At which order in the interaction does each density-matrix bound fail? Singlet o-benzyne (C₆H₄), (6e, 6o)

The model geometry, chosen for the singlet, is planar C2v, with these bond lengths in Å: C1–C2 1.27; C1–C6, C2–C3 1.36; C3–C4, C5–C6 1.41; C4–C5 1.39; C3–H1, C6–H4 1.08; C4–H2, C5–H3 1.08. Angles: C5–C4–C3 123°, H2–C4–C3 118°, H1–C3–C4 123°. H is the Coulomb Hamiltonian of 6 electrons in the 6 active orbitals of a ¹A₁ CASSCF/cc-pVDZ solution, with 17 inner orbitals (10 a₁, 7 b₂) kept full. The orbitals listed are the canonical Hartree–Fock orbitals of this H. This finite model is defined by its integrals in double precision, and its lower bounds say nothing about the continuum.

Orbitals (C2v labels; main atomic weights):
1 (b₁): π(C–C); C1/C2 2p 39%, C3/C6 2p 32%
2 (a₂): π(C–C); C3/C6 2p 68%, C4/C5 2p 16%
3 (b₁): π(C1–C2, C4–C5); C4/C5 2p 56%, C1/C2 2p 44%
4 (b₁): π*(C–C); C3/C6 2p 67%, C1/C2 2p 16%
5 (a₂): π*(C1–C2, C4–C5); C4/C5 2p 60%, C1/C2 2p 38%
6 (a₂): π*(C–C); C1/C2 2p 46%, C3/C6 2p 31%

The determinant Φ with occupations |222000⟩ lies at −229.4011 hartree. E is H's lowest singlet eigenvalue, in millihartree (mEh) from there, and −E will be called the correlation energy. Now let F be Φ's Fock operator and H(λ) = F + λ(H − F), with integrals again in double precision. E(λ) is its lowest singlet eigenvalue minus ⟨Φ|H(λ)|Φ⟩. How do the lower bounds on E(λ)/λ² depend on λ?

Energy bounds are rounded outwards (lower ones down, upper ones up). The gaps and percentages that follow come from the printed numbers.

⟨H⟩ is linear in the one- and two-electron density matrices (the moments), so its minimum under conditions that every state obeys is a lower bound, here certified in interval arithmetic. The minimizing moments are called the optimum. With annihilators a, occupations n = a†a and their total N, ⟨B†B⟩ ≥ 0 for any linear combination B of monomials aa (D), a†a† (Q) or a†a (G). For aaa (T1) or a†aa (T2), the three-electron terms cancel in ⟨B†B + BB†⟩ ≥ 0. The moments are spin-invariant, and obey the sum rules ⟨X(N − 6)⟩ = ⟨XS_z⟩ = 0 for X = 1 or a†a.

The orbital energies are −527, −354, −349, 156, 201, 457 mEh. As λ → 0, E/λ² tends to the MP2 energy. In it, moving electrons i,j → a,b gives −c(x² + y² − xy)/Δ, with the repulsion integrals x = (i,a|j,b) and y = (i,b|j,a), the rise Δ in orbital energies, and c = 1, 2 or 4 orderings of the indices. The largest terms are:
2,3 → 4,5: (2,4|3,5) = 18 and (2,5|3,4) = −41, so −4×(18² + 41² + 18×41)/1060 = −10.4
2,2 → 4,4: (2,4|2,4) = 84, so −84²/1020 = −6.9
3,3 → 5,5: (3,5|3,5) = 80, so −80²/1100 = −5.8
1,2 → 4,6: (1,4|2,6) = 44 and (1,6|2,4) = 31, so −4×(44² + 31² − 44×31)/1494 = −4.1
1,3 → 5,6: (1,5|3,6) = −43 and (1,6|3,5) = −34, so −4×(43² + 34² − 43×34)/1534 = −4.0
3,3 → 4,4: (3,4|3,4) = 49, so −49²/1010 = −2.4
2,2 → 5,5: (2,5|2,5) = 48, so −48²/1110 = −2.1
From unrounded integrals, all terms add up to −42.58 (uncertified).

Bounds on E/λ², from above by the numerically exact full-CI state Ψ, with each gap as a share of that correlation energy. Pauli caps each spin orbital at one electron, and – was not solved. At λ = 2, the lowest state is no longer one that resembles Φ.
λ | weight of Φ | upper | D+Pauli | DQ | DG | DQG | DQG+T1 | DQG+T1+T2
1/32 | 0.99996 | −43.054 | −24094 (55862%) | −142.9 (232%) | −50.23 (17%) | −48.50 (13%) | −43.523 (1.1%) | –
1/16 | 0.99985 | −43.545 | −12203 (27924%) | −143.2 (229%) | −50.88 (17%) | −49.04 (13%) | −44.017 (1.1%) | –
1/8 | 0.9994 | −44.5728 | −6259 (13942%) | −144.1 (223%) | −52.24 (17%) | −50.19 (13%) | −45.056 (1.1%) | −44.5738 (0.0022%)
1/4 | 0.9973 | −46.8319 | −3290 (6925%) | −146.2 (212%) | −55.23 (18%) | −52.86 (13%) | −47.369 (1.1%) | −46.8371 (0.011%)
1/2 | 0.9863 | −52.4287 | −1810 (3352%) | −153.2 (192%) | −62.75 (20%) | −59.86 (14%) | −53.256 (1.6%) | −52.4702 (0.079%)
1 | 0.894 | −72.030 | −1071 (1387%) | −342 (375%) | −87.22 (21%) | −83.51 (16%) | −74.68 (3.7%) | −72.485 (0.63%)
2 | 0.003 | −184.635 | −696 (277%) | −682 (269%) | −188.49 (2.1%) | −188.10 (1.9%) | −185.160 (0.28%) | −184.959 (0.18%)
−1/2 | 0.9933 | −36.4317 | −1903 (5123%) | −141.9 (289%) | −42.17 (16%) | −41.43 (14%) | −37.070 (1.8%) | −36.4518 (0.055%)
−1 | 0.979 | −32.1285 | −1122 (3392%) | −150.1 (367%) | −38.43 (20%) | −37.16 (16%) | −33.160 (3.2%) | −32.2175 (0.28%)
seconds at λ = 1 | – | – | 0.06 | 0.07 | 0.1 | 0.1 | 0.3 | 0.8

If a gap in E goes as λᵖ, then doubling λ multiplies the gap in E/λ² by 2ᵖ⁻².
conditions | λ | p
D+Pauli | 1/32 to 1/16 | 2 + log₂(12159.455/24050.946) = 1.0
DQ | 1/32 to 1/16 | 2 + log₂(99.655/99.846) = 2.0
DG | 1/32 to 1/16 | 2 + log₂(7.335/7.176) = 2.0
DQG | 1/32 to 1/16 | 2 + log₂(5.495/5.446) = 2.0
DQG+T1 | 1/32 to 1/16 | 2 + log₂(0.472/0.469) = 2.0
DQG+T1+T2 | 1/4 to 1/2 | 2 + log₂(0.0415/0.0052) = 5.0
To judge by these couplings: D+Pauli fails already at first order; DQ, DG, DQG and DQG+T1 get the second-order (MP2) term wrong; DQG+T1+T2 has an error that falls much faster than λ².

An eigenvalue is the least value of a condition's mean square over B with coefficients of norm 1. These are uncertified, like the moments below (– if above −10⁻⁵).
λ | 1/8 | 1/4 | 1/2 | 1 | 2 | −1/2 | −1
G at the DQ optimum | −0.0037 | −0.015 | −0.062 | −2.0 | −2.0 | −0.060 | −0.27
T1 at the DQG optimum | −0.00010 | −0.00040 | −0.0021 | −0.012 | −0.16 | −0.00089 | −0.0025
T2 at the DQG optimum | −0.00018 | −0.00084 | −0.0039 | −0.017 | −0.22 | −0.0015 | −0.0036

At λ = 1/4, the DQ optimum violates G, for example on orbitals 2 [π(C–C)] and 3 [π(C1–C2, C4–C5)]. Take B₁ = a†₂↑a₃↑ and B₂ = a†₃↓a₂↓.
rounded mean of | Ψ | DQ
B₁†B₁ = (1−n₂↑)n₃↑ = n₃↑ − n₂↑n₃↑ | 0.001 | −0.001
B₂†B₂ = n₂↓(1−n₃↓) = n₂↓ − n₂↓n₃↓ | 0.001 | −0.001
B₁†B₂ = a†₃↑a₂↑a†₃↓a₂↓ = a†₃↑a†₃↓a₂↓a₂↑ | 0.001 | 0.003
The last column's −0.001 for B₁ is already impossible, and the cross term makes it worse. For B = B₁ − B₂, ⟨B†B⟩ = −0.001 − 0.001 − 2×0.003 = −0.008, against 0.000 in Ψ.

At λ = 1/4, the DQG optimum violates T1, for example on orbitals 1, 2 [π(C–C)], 3 [π(C1–C2, C4–C5)], 4 [π*(C–C)] and 5 [π*(C1–C2, C4–C5)]. Take B₁ = a₃↑a₂↑a₁↑ and B₂ = a₅↑a₄↑a₁↑ (braces are anticommutators).
rounded mean of | Ψ | DQG
{B₁†, B₁} = n₁↑n₂↑n₃↑ + (1−n₁↑)(1−n₂↑)(1−n₃↑) = 1 − n₁↑ − n₂↑ − n₃↑ + n₁↑n₂↑ + n₁↑n₃↑ + n₂↑n₃↑ | 0.99752 | 0.99818
{B₂†, B₂} = n₁↑n₄↑n₅↑ + (1−n₁↑)(1−n₄↑)(1−n₅↑) | 0.00033 | −0.00005
{B₁†, B₂} = [n₁↑ + (1−n₁↑)]a†₂↑a†₃↑a₅↑a₄↑ = a†₂↑a†₃↑a₅↑a₄↑ | −0.01482 | −0.01611
The last column's −0.00005 for B₂ is already impossible, and the cross term makes it worse. For B = B₁ + 37B₂, ⟨B†B + BB†⟩ = 0.99818 − 1369×0.00005 − 74×0.01611 = −0.26241, against 0.35261 in Ψ.

At λ = 1/4, the DQG optimum violates T2, for example on orbitals 2 [π(C–C)], 5 [π*(C1–C2, C4–C5)] and 6 [π*(C–C)]. For B = a†₅↓a₆↑a₂↑, {B†, B} = n₂↑(1−n₅↓)n₆↑ + (1−n₂↑)n₅↓(1−n₆↑) = n₅↓ − n₂↑n₅↓ + n₂↑n₆↑ − n₅↓n₆↑ has the mean 0.00026 in Ψ, but −0.00017 in that optimum.

At λ = 2, the DQ optimum violates G, for example on orbitals 2 [π(C–C)] and 4 [π*(C–C)]. For B = a†₂↑a₄↑, B†B = (1−n₂↑)n₄↑ = n₄↑ − n₂↑n₄↑ has the mean 0.408 in Ψ, but −0.498 in that optimum.

At λ = −1, the DG optimum violates Q, for example on orbitals 3 [π(C1–C2, C4–C5)], 4 [π*(C–C)] and 5 [π*(C1–C2, C4–C5)]. Take B₁ = a†₅↑a†₅↓, B₂ = a†₄↑a†₄↓ and B₃ = a†₃↑a†₃↓.
rounded mean of | Ψ | DG
B₁†B₁ = (1−n₅↑)(1−n₅↓) = 1 − n₅↑ − n₅↓ + n₅↑n₅↓ | 0.9877 | 0.9863
B₂†B₂ = (1−n₄↑)(1−n₄↓) = 1 − n₄↑ − n₄↓ + n₄↑n₄↓ | 0.9863 | 0.9850
B₃†B₃ = (1−n₃↑)(1−n₃↓) = 1 − n₃↑ − n₃↓ + n₃↑n₃↓ | 0.0053 | 0.0040
B₁†B₂ = a₅↓a₅↑a†₄↑a†₄↓ = a†₄↑a†₄↓a₅↓a₅↑ | 0.0053 | 0.0057
B₁†B₃ = a₅↓a₅↑a†₃↑a†₃↓ = a†₃↑a†₃↓a₅↓a₅↑ | 0.0518 | 0.0540
B₂†B₃ = a₄↓a₄↑a†₃↑a†₃↓ = a†₃↑a†₃↓a₄↓a₄↑ | 0.0435 | 0.0497
For B = B₁ + B₂ − 15B₃, the last column gives ⟨B†B⟩ = 0.9863 + 0.9850 + 225×0.0040 + 2×0.0057 − 30×0.0540 − 30×0.0497 = −0.2283, against 0.3181 in Ψ.

The DQ gap is 18 times the DG gap with repulsion (λ = 1), and 19 times it with attraction (λ = −1).